# Finding the square that refutes an approximate density matrix: the π electrons of the molecule BC=CF with its B–C2 bond stretched to 2.20 Å

The molecule C₂H₄BF (SMILES BC=CF, with its heavy atoms numbered from the left), with its B–C2 bond stretched from 1.54 to 2.20 Å. Bond lengths in Å: C2–C3 1.33. We keep 4 electrons in 4 localized RHF/cc-pVDZ orbitals, and freeze the other 26. Filled in the mean field: 1 = p(F), 2 = π(C2–C3). Empty: 3 = p(B), 4 = π*(C2–C3).

H = Σ h_pq E_pq + ½ Σ (pq|rs) (E_pq E_rs − δ_qr E_ps), where E_pq = a†_p↑ a_q↑ + a†_p↓ a_q↓. It is defined by these rounded integrals, in units of 10 millihartree, with h_pq = h_qp and (pq|rs) = (qp|rs) = (rs|pq). Any others are zero.
h11 = −206, h22 = −139, h33 = −53, h44 = −112, h12 = −9, h13 = −3, h14 = −7, h23 = 7, h24 = 13, h34 = −5
(11|11) = 87, (11|22) = 27, (11|33) = 12, (11|44) = 31, (22|22) = 45, (22|33) = 20, (22|44) = 46, (33|33) = 48, (33|44) = 19, (44|44) = 50
(14|14) = 3, (23|23) = 1, (24|24) = 13
(11|12) = 1, (11|13) = 2, (11|14) = 11, (11|23) = −2, (11|24) = −6, (11|34) = 1, (22|14) = −3, (22|23) = −3, (33|12) = −1, (33|13) = −1, (33|14) = −1, (33|23) = 3, (33|24) = 3, (33|34) = −1, (44|14) = −3, (44|23) = −4, (44|24) = −1
(12|24) = −2, (14|24) = −1, (24|34) = −2

Proved bounds are rounded outwards. Means, estimates and other approximate numbers below are rounded one at a time, so a list of them can miss its exact total in the last digit, and one that shows as zero may just be small.

Several common approximations to the lowest energy E of 4 electrons aren't the energy of any state, so they can fall below E. When one does, its one- and two-electron density matrices must give a negative mean to some operator that is really nonnegative. The aim is to find a simple one, a square |A|² = A†A, since the same squares are what a rigorous lower bound would need.

## A trial state

H is small enough to diagonalize numerically, so we use the ground state and its energy to choose a short trial state, allowing up to six configurations and 20 determinants in all. For an upper bound, mix these configurations, where |↑↓02⟩ means a†_1↑ a†_2↓ a†_4↑ a†_4↓ acting on the vacuum, and so on:
φ1 = |2200⟩
φ2 = |2002⟩
φ3 = |↑↓02⟩ − |↓↑02⟩
φ4 = |0202⟩
φ5 = |2↑0↓⟩ − |2↓0↑⟩
φ6 = |↑2↓0⟩ − |↓2↑0⟩
The determinant |2200⟩ has the energy −2·206 − 2·139 + 87 + 45 + 4·27 = −450. By the Slater–Condon rules, the lower triangle of ⟨φi|H + 450|φj⟩ is
φ1: 0
φ2: 13, 69
φ3: 2, −14, 192
φ4: 3, 0, −16, 201
φ5: 2, 0, −4, 0, 92
φ6: −2, 0, 4, 0, 0, 126
Take ψ = 100 φ1 − 19 φ2 − 3 φ3 − 2 φ4 − 2 φ5 + 2 φ6. Then ⟨ψ|H + 450|ψ⟩ = −26971 and ⟨ψ|ψ⟩ = 10399, so E ≤ −450 − 26971/10399 ≤ −452.59.

## Three approximations

For each excited configuration φk, let v be its matrix element with φ1, d its diagonal element in the matrix above, and s = ⟨φk|φk⟩. Second-order (Epstein–Nesbet) perturbation theory gives it the amplitude −v/d and lowers the energy by v²/d. Treating the excitations as independent solves each 2 × 2 problem with φ1 exactly, which lowers the energy by √((d/2s)² + v²/s) − d/2s. The coupled electron pair approximation CEPA(0) keeps the couplings between the excitations, and solves Σ_l K_kl t_l = −v_k, with K the excited configurations' block of the matrix above. Each excitation then lowers the energy by −v t. We confine all three methods to these configurations, which we picked from the single and double excitations of φ1 in the ground state.

| configuration | v | d | s | second order | independent | CEPA(0) t | −v t |
| --- | --- | --- | --- | --- | --- | --- | --- |
| φ2 | 13 | 69 | 1 | 2.449 | 2.368 | −0.19384 | 2.520 |
| φ3 | 2 | 192 | 2 | 0.021 | 0.021 | −0.027 | 0.054 |
| φ4 | 3 | 201 | 1 | 0.045 | 0.045 | −0.017 | 0.051 |
| φ5 | 2 | 92 | 2 | 0.043 | 0.043 | −0.023 | 0.046 |
| φ6 | −2 | 126 | 2 | 0.032 | 0.032 | 0.0167 | 0.033 |

The energies are about −452.59 from second-order perturbation theory, −452.51 from independent excitations and −452.70 from CEPA(0). Diagonalizing gives E ≈ −452.64 (computed, not proved), so one of them is too low. Consider CEPA(0).

## Its density matrices

The linear equations make ⟨u|H − E₁|u⟩ stationary, for u = φ1 + Σ t φ and E₁ the energy of φ1, and its value is then Σ v t. So the method's energy is Σ w ⟨u|H|u⟩ for these unnormalized vectors u and weights w, with the amplitudes rounded:
u1 = φ1 − 0.194 φ2 − 0.027 φ3 − 0.017 φ4 − 0.023 φ5 + 0.017 φ6, with w = 1
u2 = φ1, with w = −0.041019
The last weight makes Σ w ⟨u|u⟩ = 1. With these rounded amplitudes, taking the means of all one- and two-electron operators by the same rule gives the energy −452.70 and the occupations (1.997, 1.922, 0.001, 0.080), after rounding. Only φ1 has a negative weight. So a square can be negative only if it is smaller on u1 than on φ1, for their lengths.

## The search

Let P_pp = a_p↓ a_p↑ and P_pq = a_q↓ a_p↑ + a_p↓ a_q↑ remove singlet pairs, let R_pq = (√2 a_q↑ a_p↑, a_q↓ a_p↑ + a_q↑ a_p↓, √2 a_q↓ a_p↓) remove a triplet pair, and let S_pq = ½ a_p† σ a_q, with σ the Pauli matrices. Write P12 for P_pq with p = 1 and q = 2, and so on, and sum a vector's square over its components. Squares of the P and R make up the D condition, those of their adjoints the Q condition, and those of the E and S the G condition. In each of the six types P, R, P†, R†, E and S, start from an operator A that annihilates φ1, and an operator B that takes φ1, or another configuration, to the same place as A takes an excited configuration. The mean of |A + cB|² is least at c = −⟨A†B⟩/⟨B†B⟩, where it is ⟨A†A⟩ − ⟨A†B⟩²/⟨B†B⟩. To find such pairs, compute these means for every A that annihilates φ1 and every B of its type that doesn't, apart from the E_pp and S_pp.

Of the 32 pairs with |⟨A†B⟩| > 0.02 and ⟨B†B⟩ > 0.1, the table has the eight with the largest ⟨A†B⟩²/⟨B†B⟩, taking at most two of each type.

| A | B | ⟨A†A⟩ | ⟨A†B⟩ | ⟨B†B⟩ | least mean |
| --- | --- | --- | --- | --- | --- |
| P24 | P22 | 0.00415 | −0.04600 | 0.95985 | 0.0019 |
| P44 | P22 | 0.0394 | −0.1940 | 0.9598 | 0.0002 |
| R14 | R12 | 0.23336 | −0.11123 | 5.75879 | 0.2312 |
| P12† | P44† | 0.0029 | 0.0540 | 0.9596 | −0.0001 |
| P22† | P44† | 0.0376 | −0.1940 | 0.9596 | −0.0016 |
| R23† | R34† | 0.23336 | −0.11123 | 5.75879 | 0.2312 |
| E24 | E42 | 0.07885 | −0.38800 | 1.92123 | 0.0005 |
| S24 | S42 | 0.0575 | 0.2910 | 1.4393 | −0.0013 |

An operator can take part in several excitations, and then it needs a partner for each. So in each type, take up to ten operators from the leading pairs, and try every set of two to four of them that has an A and a B and is connected by means above 0.02 in size. The best set is the one whose matrix of means ⟨X†Y⟩ has the lowest eigenvalue, after a penalty for each extra operator. Of the 86 sets tried, here is the best in each type, unless it has only two operators, with the lower triangle of its matrix of means.

For removing a singlet pair:
P44: 0.0394
P22: −0.1940, 0.9598
P12: 0.0540, 0.0009, 1.9225
Before rounding, its lowest eigenvalue is about −0.0013.

For moving an electron:
E24: 0.0788
E41: 0.0540, 1.9196
E42: −0.3880, 0.0000, 1.9212
Before rounding, its lowest eigenvalue is about −0.0010.

For moving an electron with a spin matrix:
S24: 0.0575
S41: −0.0405, 1.4397
S42: 0.2910, 0.0000, 1.4393
Before rounding, its lowest eigenvalue is about −0.0023.

## A negative square

Among the best sets of each type, the most negative eigenvalue is about −0.0023, and comes from moving an electron with a spin matrix. Rounding its eigenvector gives the square
|S24 + 0.03 S41 − 0.2 S42|²
Its matrix elements ⟨u|·|u⟩ in u1 and u2 are about 0.000103 and 0.061350. With their weights these add up to about −0.00241, and exact arithmetic confirms that the sum is negative. In ψ, which is a real state, the same square has the mean 0.00019.

## Result

So it is proved that no state, pure or mixed, has these density matrices: they break the G condition. The lowest eigenvalues of the whole D, Q and G matrices, in these operators, are about −0.0016, −0.0017 and −0.0033. Imposing all three conditions and minimizing gives a lower bound of about −452.65 (computed, not proved), which rules out the approximate energy too, by 0.05.

# The same method for one C≡C bond of difluoroacetylene with its C2–C3–F4 angle at 140°

Difluoroacetylene (C₂F₂, SMILES FC#CF, with its heavy atoms numbered from the left), with its C2–C3–F4 angle set to 140°. It lies in the xy plane. Bond lengths in Å: C2–C3 1.20. We keep 6 electrons in 6 localized RHF/6-31G* orbitals, and freeze the other 24. Filled in the mean field: 1 = σ(C2–C3), 2 = πz(C2–C3), 3 = π(C2–C3). Empty: 4 = π*(C2–C3), 5 = πz*(C2–C3), 6 = σ*(C2–C3). Only the repulsion integrals that round to at least 20 millihartree in size are kept, and the mean field of the others is included in h.

H = Σ h_pq E_pq + ½ Σ (pq|rs) (E_pq E_rs − δ_qr E_ps), where E_pq = a†_p↑ a_q↑ + a†_p↓ a_q↓. It is defined by these rounded integrals, in millihartree, with h_pq = h_qp and (pq|rs) = (qp|rs) = (rs|pq). Any others are zero.
h11 = −3879, h22 = −2918, h33 = −2883, h44 = −2516, h55 = −2471, h66 = −2181, h14 = 133, h34 = 21, h36 = −61, h46 = 5
(11|11) = 757, (11|22) = 566, (11|33) = 548, (11|44) = 527, (11|55) = 533, (11|66) = 702, (22|22) = 510, (22|33) = 459, (22|44) = 456, (22|55) = 495, (22|66) = 550, (33|33) = 507, (33|44) = 492, (33|55) = 459, (33|66) = 538, (44|44) = 512, (44|55) = 469, (44|66) = 540, (55|55) = 513, (55|66) = 548, (66|66) = 706
(12|12) = 91, (13|13) = 85, (14|14) = 35, (15|15) = 31, (16|16) = 123, (23|23) = 23, (25|25) = 135, (26|26) = 34, (34|34) = 146, (35|35) = 23, (36|36) = 32, (45|45) = 21, (46|46) = 49, (56|56) = 44
(11|14) = −44, (11|36) = 29, (22|14) = −20, (33|34) = −21, (33|36) = 27, (66|14) = −38
(12|35) = 23, (12|56) = 58, (13|16) = 24, (13|25) = 29, (13|34) = 49, (13|46) = 42, (14|36) = 22, (15|26) = 31, (16|25) = 98, (16|34) = 92, (16|46) = −27, (25|34) = 107, (25|46) = −27

Several common approximations to the lowest energy E of 6 electrons aren't the energy of any state, so they can fall below E.

## A trial state

H is small enough to diagonalize numerically, so we use the ground state and its energy to choose a short trial state, allowing up to six configurations and 20 determinants in all. For an upper bound, mix these configurations, where |2↑↑↓↓0⟩ means a†_1↑ a†_1↓ a†_2↑ a†_3↑ a†_4↓ a†_5↓ acting on the vacuum, and so on:
φ1 = |222000⟩
φ2 = |2↑↑↓↓0⟩ − |2↑↓↑↓0⟩ − |2↓↑↓↑0⟩ + |2↓↓↑↑0⟩
φ3 = |220200⟩
φ4 = |202020⟩
φ5 = |↑↑20↓↓⟩ − 2|↑↓20↑↓⟩ + |↑↓20↓↑⟩ + |↓↑20↑↓⟩ − 2|↓↑20↓↑⟩ + |↓↓20↑↑⟩
φ6 = |↑2↑↓0↓⟩ − 2|↑2↓↑0↓⟩ + |↑2↓↓0↑⟩ + |↓2↑↑0↓⟩ − 2|↓2↑↓0↑⟩ + |↓2↓↑0↑⟩
The determinant |222000⟩ has the energy −2·3879 − 2·2918 − 2·2883 + 757 + 510 + 507 + 4·566 + 4·548 + 4·459 − 2·91 − 2·85 − 2·23 = −11692. By the Slater–Condon rules, the lower triangle of ⟨φi|H + 11692|φj⟩ is
φ1: 0
φ2: 428, 4346
φ3: 146, 428, 789
φ4: 135, 428, 0, 885
φ5: 588, 852, 0, 240, 28254
φ6: 552, 828, 300, 0, 1926, 27630
Take ψ = 200 φ1 − 13 φ2 − 26 φ3 − 21 φ4 − 3 φ5 − 3 φ6. Then ⟨ψ|H + 11692|ψ⟩ = −3319157 and ⟨ψ|ψ⟩ = 42009, so E ≤ −11692 − 3319157/42009 ≤ −11771.0.

## Three approximations

| configuration | v | d | s | second order | independent | CEPA(0) t | −v t |
| --- | --- | --- | --- | --- | --- | --- | --- |
| φ2 | 428 | 4346 | 4 | 42.15 | 40.63 | −0.066811 | 28.60 |
| φ3 | 146 | 789 | 1 | 27.02 | 26.15 | −0.143 | 20.88 |
| φ4 | 135 | 885 | 1 | 20.59 | 20.14 | −0.1157 | 15.62 |
| φ5 | 588 | 28254 | 12 | 12.24 | 12.17 | −0.01677 | 9.86 |
| φ6 | 552 | 27630 | 12 | 11.03 | 10.98 | −0.01525 | 8.42 |

The energies are about −11805.0 from second-order perturbation theory, −11802.1 from independent excitations and −11775.4 from CEPA(0). Diagonalizing gives E ≈ −11781.2 (computed, not proved), so two of them are too low. Consider second-order perturbation theory.

## Its density matrices

For u = φ1 + t φk, and E₁ the energy of φ1, ⟨u|H − E₁|u⟩ is 2tv + t²d, which is −v²/d at t = −v/d. So the method's energy is Σ w ⟨u|H|u⟩ for these unnormalized vectors u and weights w, with the amplitudes rounded:
u1 = φ1 − 0.098 φ2, with w = 1
u2 = φ1 − 0.185 φ3, with w = 1
u3 = φ1 − 0.153 φ4, with w = 1
u4 = φ1 − 0.021 φ5, with w = 1
u5 = φ1 − 0.02 φ6, with w = 1
u6 = φ1, with w = −4.106142
With these rounded amplitudes, taking the means of all one- and two-electron operators by the same rule gives the energy −11805.0 and the occupations (1.990, 1.909, 1.888, 0.112, 0.091, 0.010), after rounding. Only φ1 has a negative weight. So a square can be negative only if it is smaller on the other vectors, taken together, than on φ1, for their lengths.

## The search

Of the 38 pairs with |⟨A†B⟩| > 0.02 and ⟨B†B⟩ > 0.1, the table has the eight with the largest ⟨A†B⟩²/⟨B†B⟩, taking at most two of each type.

| A | B | ⟨A†A⟩ | ⟨A†B⟩ | ⟨B†B⟩ | least mean |
| --- | --- | --- | --- | --- | --- |
| P44 | P33 | 0.0342 | −0.1850 | 0.9226 | −0.0029 |
| R45 | R23 | 0.0576 | 0.5880 | 5.4510 | −0.0058 |
| P33† | P44† | 0.0342 | −0.1850 | 0.9226 | −0.0029 |
| R23† | R45† | 0.0576 | 0.5880 | 5.4510 | −0.0058 |
| E25 | E43 | 0.1316 | −0.3920 | 1.9291 | 0.0519 |
| E34 | E52 | 0.1525 | −0.3920 | 1.9505 | 0.0737 |
| S25 | S52 | 0.0358 | 0.2295 | 1.4000 | −0.0018 |
| S34 | S43 | 0.0519 | 0.2775 | 1.3844 | −0.0037 |

Of the 58 sets tried, here is the best in each type, unless it has only two operators, with the lower triangle of its matrix of means.

For moving an electron:
E25: 0.1316
E34: 0.0000, 0.1525
E43: −0.3920, −0.3700, 1.9291
E52: −0.3060, −0.3920, 0.0000, 1.9505
Before rounding, its lowest eigenvalue is about −0.1176.

## A negative square

Among the best sets of each type, the most negative eigenvalue is about −0.1176, and comes from moving an electron. Rounding its eigenvector gives the square
|E25 + E34 + 0.37 E43 + 0.34 E52|²
Its matrix elements ⟨u|·|u⟩ in u1, u2, u3, u4, u5 and u6 are about 0.12142, 0.30756, 0.35015, 0.51530, 0.51430 and 0.50500. With their weights these add up to about −0.26487, and exact arithmetic confirms that the sum is negative. In ψ, which is a real state, the same square has the mean 0.09206.

## Result

So it is proved that no state, pure or mixed, has these density matrices: they break the G condition. The lowest eigenvalues of the whole D, Q and G matrices, in these operators, are about −0.0057, −0.0057 and −0.1516. Imposing all three conditions and minimizing gives a lower bound of about −11788.2 (computed, not proved), which rules out the approximate energy too, by 16.8.

# The same method for one C≡C bond of difluoroacetylene with its C2–C3–F4 angle at 160°

Difluoroacetylene (C₂F₂, SMILES FC#CF, with its heavy atoms numbered from the left), with its C2–C3–F4 angle set to 160°. It lies in the xy plane. Bond lengths in Å: C2–C3 1.20. We keep 6 electrons in 6 localized RHF/6-31G* orbitals, and freeze the other 24. Filled in the mean field: 1 = σ(C2–C3), 2 = πz(C2–C3), 3 = π(C2–C3). Empty: 4 = π*(C2–C3), 5 = πz*(C2–C3), 6 = σ*(C2–C3). Only the repulsion integrals that round to at least 10 millihartree in size are kept, and the mean field of the others is included in h.

H = Σ h_pq E_pq + ½ Σ (pq|rs) (E_pq E_rs − δ_qr E_ps), where E_pq = a†_p↑ a_q↑ + a†_p↓ a_q↓. It is defined by these rounded integrals, in millihartree, with h_pq = h_qp and (pq|rs) = (qp|rs) = (rs|pq). Any others are zero.
h11 = −3885, h22 = −2921, h33 = −2907, h44 = −2484, h55 = −2471, h66 = −2186, h14 = 92, h36 = −65, h46 = 1
(11|11) = 754, (11|22) = 564, (11|33) = 557, (11|44) = 530, (11|55) = 533, (11|66) = 708, (22|22) = 508, (22|33) = 463, (22|44) = 458, (22|55) = 495, (22|66) = 555, (33|33) = 507, (33|44) = 495, (33|55) = 459, (33|66) = 549, (44|44) = 512, (44|55) = 472, (44|66) = 549, (55|55) = 513, (55|66) = 552, (66|66) = 720
(12|12) = 91, (13|13) = 89, (14|14) = 33, (15|15) = 31, (16|16) = 126, (23|23) = 22, (24|24) = 14, (25|25) = 135, (26|26) = 34, (34|34) = 140, (35|35) = 17, (36|36) = 33, (45|45) = 20, (46|46) = 48, (56|56) = 46
(11|14) = −30, (11|36) = 19, (22|14) = −14, (22|36) = 11, (33|36) = 20, (66|14) = −27, (66|36) = 12
(12|35) = 16, (12|56) = 59, (13|16) = 16, (13|25) = 20, (13|34) = 34, (13|46) = 52, (14|36) = 28, (15|26) = 31, (16|25) = 100, (16|34) = 97, (16|46) = −19, (23|45) = 18, (24|35) = 14, (25|34) = 108, (25|46) = −19, (34|46) = −12

Several common approximations to the lowest energy E of 6 electrons aren't the energy of any state, so they can fall below E.

## A trial state

H is small enough to diagonalize numerically, so we use the ground state and its energy to choose a short trial state, allowing up to six configurations and 20 determinants in all. For an upper bound, mix these configurations, where |2↑↓↑↓0⟩ means a†_1↑ a†_1↓ a†_2↑ a†_3↓ a†_4↑ a†_5↓ acting on the vacuum, and so on:
φ1 = |222000⟩
φ2 = |2↑↑↓↓0⟩ − 2|2↑↓↑↓0⟩ + |2↑↓↓↑0⟩ + |2↓↑↑↓0⟩ − 2|2↓↑↓↑0⟩ + |2↓↓↑↑0⟩
φ3 = |220200⟩
φ4 = |202020⟩
φ5 = |↑↑20↓↓⟩ − 2|↑↓20↑↓⟩ + |↑↓20↓↑⟩ + |↓↑20↑↓⟩ − 2|↓↑20↓↑⟩ + |↓↓20↑↑⟩
φ6 = |022002⟩
The determinant |222000⟩ has the energy −2·3885 − 2·2921 − 2·2907 + 754 + 508 + 507 + 4·564 + 4·557 + 4·463 − 2·91 − 2·89 − 2·22 = −11725. By the Slater–Condon rules, the lower triangle of ⟨φi|H + 11725|φj⟩ is
φ1: 0
φ2: 648, 12234
φ3: 140, 540, 851
φ4: 135, 540, 0, 895
φ5: 600, 1122, 0, 246, 28692
φ6: 126, 0, 0, 0, 246, 3522
Take ψ = 500 φ1 − 19 φ2 − 65 φ3 − 57 φ4 − 9 φ5 − 17 φ6. Then ⟨ψ|H + 11725|ψ⟩ = −19172450 and ⟨ψ|ψ⟩ = 263067, so E ≤ −11725 − 19172450/263067 ≤ −11797.8.

## Three approximations

| configuration | v | d | s | second order | independent | CEPA(0) t | −v t |
| --- | --- | --- | --- | --- | --- | --- | --- |
| φ2 | 648 | 12234 | 12 | 34.32 | 33.24 | −0.03979 | 25.78 |
| φ3 | 140 | 851 | 1 | 23.03 | 22.44 | −0.1393 | 19.50 |
| φ4 | 135 | 895 | 1 | 20.36 | 19.92 | −0.12188 | 16.45 |
| φ5 | 600 | 28692 | 12 | 12.55 | 12.48 | −0.01801 | 10.81 |
| φ6 | 126 | 3522 | 1 | 4.51 | 4.50 | −0.0345 | 4.35 |

The energies are about −11819.8 from second-order perturbation theory, −11817.6 from independent excitations and −11801.9 from CEPA(0). Diagonalizing gives E ≈ −11811.2 (computed, not proved), so two of them are too low. Consider second-order perturbation theory.

## Its density matrices

For u = φ1 + t φk, and E₁ the energy of φ1, ⟨u|H − E₁|u⟩ is 2tv + t²d, which is −v²/d at t = −v/d. So the method's energy is Σ w ⟨u|H|u⟩ for these unnormalized vectors u and weights w, with the amplitudes rounded:
u1 = φ1 − 0.053 φ2, with w = 1
u2 = φ1 − 0.165 φ3, with w = 1
u3 = φ1 − 0.151 φ4, with w = 1
u4 = φ1 − 0.021 φ5, with w = 1
u5 = φ1 − 0.036 φ6, with w = 1
u6 = φ1, with w = −4.090322
With these rounded amplitudes, taking the means of all one- and two-electron operators by the same rule gives the energy −11819.8 and the occupations (1.992, 1.915, 1.912, 0.088, 0.085, 0.008), after rounding. Only φ1 has a negative weight. So a square can be negative only if it is smaller on the other vectors, taken together, than on φ1, for their lengths.

## The search

Of the 32 pairs with |⟨A†B⟩| > 0.02 and ⟨B†B⟩ > 0.1, the table has the eight with the largest ⟨A†B⟩²/⟨B†B⟩, taking at most two of each type.

| A | B | ⟨A†A⟩ | ⟨A†B⟩ | ⟨B†B⟩ | least mean |
| --- | --- | --- | --- | --- | --- |
| P44 | P33 | 0.0272 | −0.1650 | 0.9391 | −0.0018 |
| P45 | P23 | 0.0506 | −0.3180 | 1.8778 | −0.0033 |
| P23† | P45† | 0.0506 | −0.3180 | 1.8778 | −0.0033 |
| P33† | P44† | 0.0272 | −0.1650 | 0.9391 | −0.0018 |
| E25 | E43 | 0.1041 | −0.3180 | 1.9287 | 0.0517 |
| E34 | E43 | 0.1050 | −0.3300 | 1.9287 | 0.0485 |
| S25 | S52 | 0.039077 | 0.226500 | 1.412174 | 0.0027 |
| S34 | S43 | 0.0451 | 0.2475 | 1.4128 | 0.0017 |

Of the 53 sets tried, here is the best in each type, unless it has only two operators, with the lower triangle of its matrix of means.

For moving an electron:
E25: 0.1041
E34: 0.0000, 0.1050
E43: −0.3180, −0.3300, 1.9287
E52: −0.3020, −0.3180, 0.0000, 1.9349
Before rounding, its lowest eigenvalue is about −0.0940.

For moving an electron with a spin matrix:
S25: 0.0391
S34: 0.0000, 0.0451
S43: 0.0795, 0.2475, 1.4128
S52: 0.2265, 0.0795, 0.0000, 1.4122
Before rounding, its lowest eigenvalue is about −0.0276.

## A negative square

Among the best sets of each type, the most negative eigenvalue is about −0.0940, and comes from moving an electron. Rounding its eigenvector gives the square
|0.96 E25 + E34 + 0.31 E43 + 0.3 E52|²
Its matrix elements ⟨u|·|u⟩ in u1, u2, u3, u4, u5 and u6 are about 0.09870, 0.22695, 0.24466, 0.38125, 0.37268 and 0.37220. With their weights these add up to about −0.19818, and exact arithmetic confirms that the sum is negative. In ψ, which is a real state, the same square has the mean 0.04702.

## Result

So it is proved that no state, pure or mixed, has these density matrices: they break the G condition. The lowest eigenvalues of the whole D, Q and G matrices, in these operators, are about −0.0032, −0.0032 and −0.1053. Imposing all three conditions and minimizing gives a lower bound of about −11815.6 (computed, not proved), which rules out the approximate energy too, by 4.2.

# The same method for one C≡C bond of difluoroacetylene with its C2–C3–F4 angle at 180°

Difluoroacetylene (C₂F₂, SMILES FC#CF, with its heavy atoms numbered from the left), with its C2–C3–F4 angle set to 180°. It lies in the xy plane. Bond lengths in Å: C2–C3 1.20. We keep 6 electrons in 6 localized RHF/6-31G* orbitals, and freeze the other 24. Filled in the mean field: 1 = σ(C2–C3), 2 = πz(C2–C3), 3 = π(C2–C3). Empty: 4 = π*(C2–C3), 5 = πz*(C2–C3), 6 = σ*(C2–C3). Only the repulsion integrals that round to at least 10 millihartree in size are kept, and the mean field of the others is included in h.

H = Σ h_pq E_pq + ½ Σ (pq|rs) (E_pq E_rs − δ_qr E_ps), where E_pq = a†_p↑ a_q↑ + a†_p↓ a_q↓. It is defined by these rounded integrals, in millihartree, with h_pq = h_qp and (pq|rs) = (qp|rs) = (rs|pq). Any others are zero.
h11 = −3887, h22 = −2920, h33 = −2916, h44 = −2476, h55 = −2471, h66 = −2194, h13 = 12, h14 = 31, h36 = −10, h46 = −12
(11|11) = 753, (11|22) = 563, (11|33) = 561, (11|44) = 532, (11|55) = 533, (11|66) = 713, (22|22) = 507, (22|33) = 464, (22|44) = 459, (22|55) = 495, (22|66) = 557, (33|33) = 507, (33|44) = 495, (33|55) = 459, (33|66) = 555, (44|44) = 513, (44|55) = 473, (44|66) = 553, (55|55) = 513, (55|66) = 554, (66|66) = 728
(12|12) = 91, (13|13) = 90, (14|14) = 31, (15|15) = 31, (16|16) = 129, (23|23) = 21, (24|24) = 14, (25|25) = 135, (26|26) = 35, (34|34) = 137, (35|35) = 15, (36|36) = 35, (45|45) = 20, (46|46) = 47, (56|56) = 47
(11|13) = −12, (11|14) = −14, (33|36) = 10, (66|14) = −13
(12|56) = 59, (13|34) = 17, (13|46) = 57, (14|36) = 30, (15|26) = 31, (16|25) = 101, (16|34) = 100, (23|45) = 18, (24|35) = 14, (25|34) = 107

Several common approximations to the lowest energy E of 6 electrons aren't the energy of any state, so they can fall below E.

## A trial state

H is small enough to diagonalize numerically, so we use the ground state and its energy to choose a short trial state, allowing up to six configurations and 20 determinants in all. For an upper bound, mix these configurations, where |2↑↓↑↓0⟩ means a†_1↑ a†_1↓ a†_2↑ a†_3↓ a†_4↑ a†_5↓ acting on the vacuum, and so on:
φ1 = |222000⟩
φ2 = |2↑↑↓↓0⟩ − 2|2↑↓↑↓0⟩ + |2↑↓↓↑0⟩ + |2↓↑↑↓0⟩ − 2|2↓↑↓↑0⟩ + |2↓↓↑↑0⟩
φ3 = |220200⟩
φ4 = |202020⟩
φ5 = |↑↑20↓↓⟩ − 2|↑↓20↑↓⟩ + |↑↓20↓↑⟩ + |↓↑20↑↓⟩ − 2|↓↑20↓↑⟩ + |↓↓20↑↑⟩
φ6 = |022002⟩
The determinant |222000⟩ has the energy −2·3887 − 2·2920 − 2·2916 + 753 + 507 + 507 + 4·563 + 4·561 + 4·464 − 2·91 − 2·90 − 2·21 = −11731. By the Slater–Condon rules, the lower triangle of ⟨φi|H + 11731|φj⟩ is
φ1: 0
φ2: 642, 12414
φ3: 137, 534, 882
φ4: 135, 534, 0, 896
φ5: 606, 1116, 0, 252, 28812
φ6: 129, 0, 0, 0, 252, 3535
Take ψ = 500 φ1 − 19 φ2 − 61 φ3 − 57 φ4 − 9 φ5 − 17 φ6. Then ⟨ψ|H + 11731|ψ⟩ = −18755341 and ⟨ψ|ψ⟩ = 262563, so E ≤ −11731 − 18755341/262563 ≤ −11802.4.

## Three approximations

| configuration | v | d | s | second order | independent | CEPA(0) t | −v t |
| --- | --- | --- | --- | --- | --- | --- | --- |
| φ2 | 642 | 12414 | 12 | 33.20 | 32.20 | −0.039166 | 25.14 |
| φ3 | 137 | 882 | 1 | 21.28 | 20.79 | −0.1316 | 18.03 |
| φ4 | 135 | 896 | 1 | 20.34 | 19.90 | −0.1222 | 16.50 |
| φ5 | 606 | 28812 | 12 | 12.75 | 12.68 | −0.01814 | 10.99 |
| φ6 | 129 | 3535 | 1 | 4.71 | 4.70 | −0.0352 | 4.54 |

The energies are about −11823.3 from second-order perturbation theory, −11821.3 from independent excitations and −11806.2 from CEPA(0). Diagonalizing gives E ≈ −11816.0 (computed, not proved), so two of them are too low. Consider second-order perturbation theory.

## Its density matrices

For u = φ1 + t φk, and E₁ the energy of φ1, ⟨u|H − E₁|u⟩ is 2tv + t²d, which is −v²/d at t = −v/d. So the method's energy is Σ w ⟨u|H|u⟩ for these unnormalized vectors u and weights w, with the amplitudes rounded:
u1 = φ1 − 0.052 φ2, with w = 1
u2 = φ1 − 0.155 φ3, with w = 1
u3 = φ1 − 0.151 φ4, with w = 1
u4 = φ1 − 0.021 φ5, with w = 1
u5 = φ1 − 0.036 φ6, with w = 1
u6 = φ1, with w = −4.085862
With these rounded amplitudes, taking the means of all one- and two-electron operators by the same rule gives the energy −11823.3 and the occupations (1.992, 1.917, 1.920, 0.080, 0.083, 0.008), after rounding. Only φ1 has a negative weight. So a square can be negative only if it is smaller on the other vectors, taken together, than on φ1, for their lengths.

## The search

Of the 32 pairs with |⟨A†B⟩| > 0.02 and ⟨B†B⟩ > 0.1, the table has the eight with the largest ⟨A†B⟩²/⟨B†B⟩, taking at most two of each type.

| A | B | ⟨A†A⟩ | ⟨A†B⟩ | ⟨B†B⟩ | least mean |
| --- | --- | --- | --- | --- | --- |
| P44 | P33 | 0.02403 | −0.15500 | 0.94353 | −0.0014 |
| P45 | P23 | 0.04867 | −0.31200 | 1.88483 | −0.0030 |
| P23† | P45† | 0.04867 | −0.31200 | 1.88483 | −0.0030 |
| P33† | P44† | 0.02403 | −0.15500 | 0.94353 | −0.0014 |
| E25 | E43 | 0.1022 | −0.3120 | 1.9357 | 0.0519 |
| E34 | E52 | 0.0967 | −0.3120 | 1.9355 | 0.0464 |
| S25 | S52 | 0.0389 | 0.2265 | 1.4139 | 0.0026 |
| S34 | S43 | 0.0401 | 0.2325 | 1.4193 | 0.0020 |

Of the 53 sets tried, here is the best in each type, unless it has only two operators, with the lower triangle of its matrix of means.

For moving an electron:
E25: 0.1022
E34: 0.0000, 0.0967
E43: −0.3120, −0.3100, 1.9357
E52: −0.3020, −0.3120, 0.0000, 1.9355
Before rounding, its lowest eigenvalue is about −0.0892.

For moving an electron with a spin matrix:
S25: 0.0389
S34: 0.0000, 0.0401
S43: 0.0780, 0.2325, 1.4193
S52: 0.2265, 0.0780, 0.0000, 1.4139
Before rounding, its lowest eigenvalue is about −0.0260.

## A negative square

Among the best sets of each type, the most negative eigenvalue is about −0.0892, and comes from moving an electron. Rounding its eigenvector gives the square
|0.96 E25 + E34 + 0.3 E43 + 0.3 E52|²
Its matrix elements ⟨u|·|u⟩ in u1, u2, u3, u4, u5 and u6 are about 0.09538, 0.22637, 0.23218, 0.36898, 0.36047 and 0.36000. With their weights these add up to about −0.18753, and exact arithmetic confirms that the sum is negative. In ψ, which is a real state, the same square has the mean 0.04525.

## Result

So it is proved that no state, pure or mixed, has these density matrices: they break the G condition. The lowest eigenvalues of the whole D, Q and G matrices, in these operators, are about −0.0029, −0.0029 and −0.1007. Imposing all three conditions and minimizing gives a lower bound of about −11819.9 (computed, not proved), which rules out the approximate energy too, by 3.4.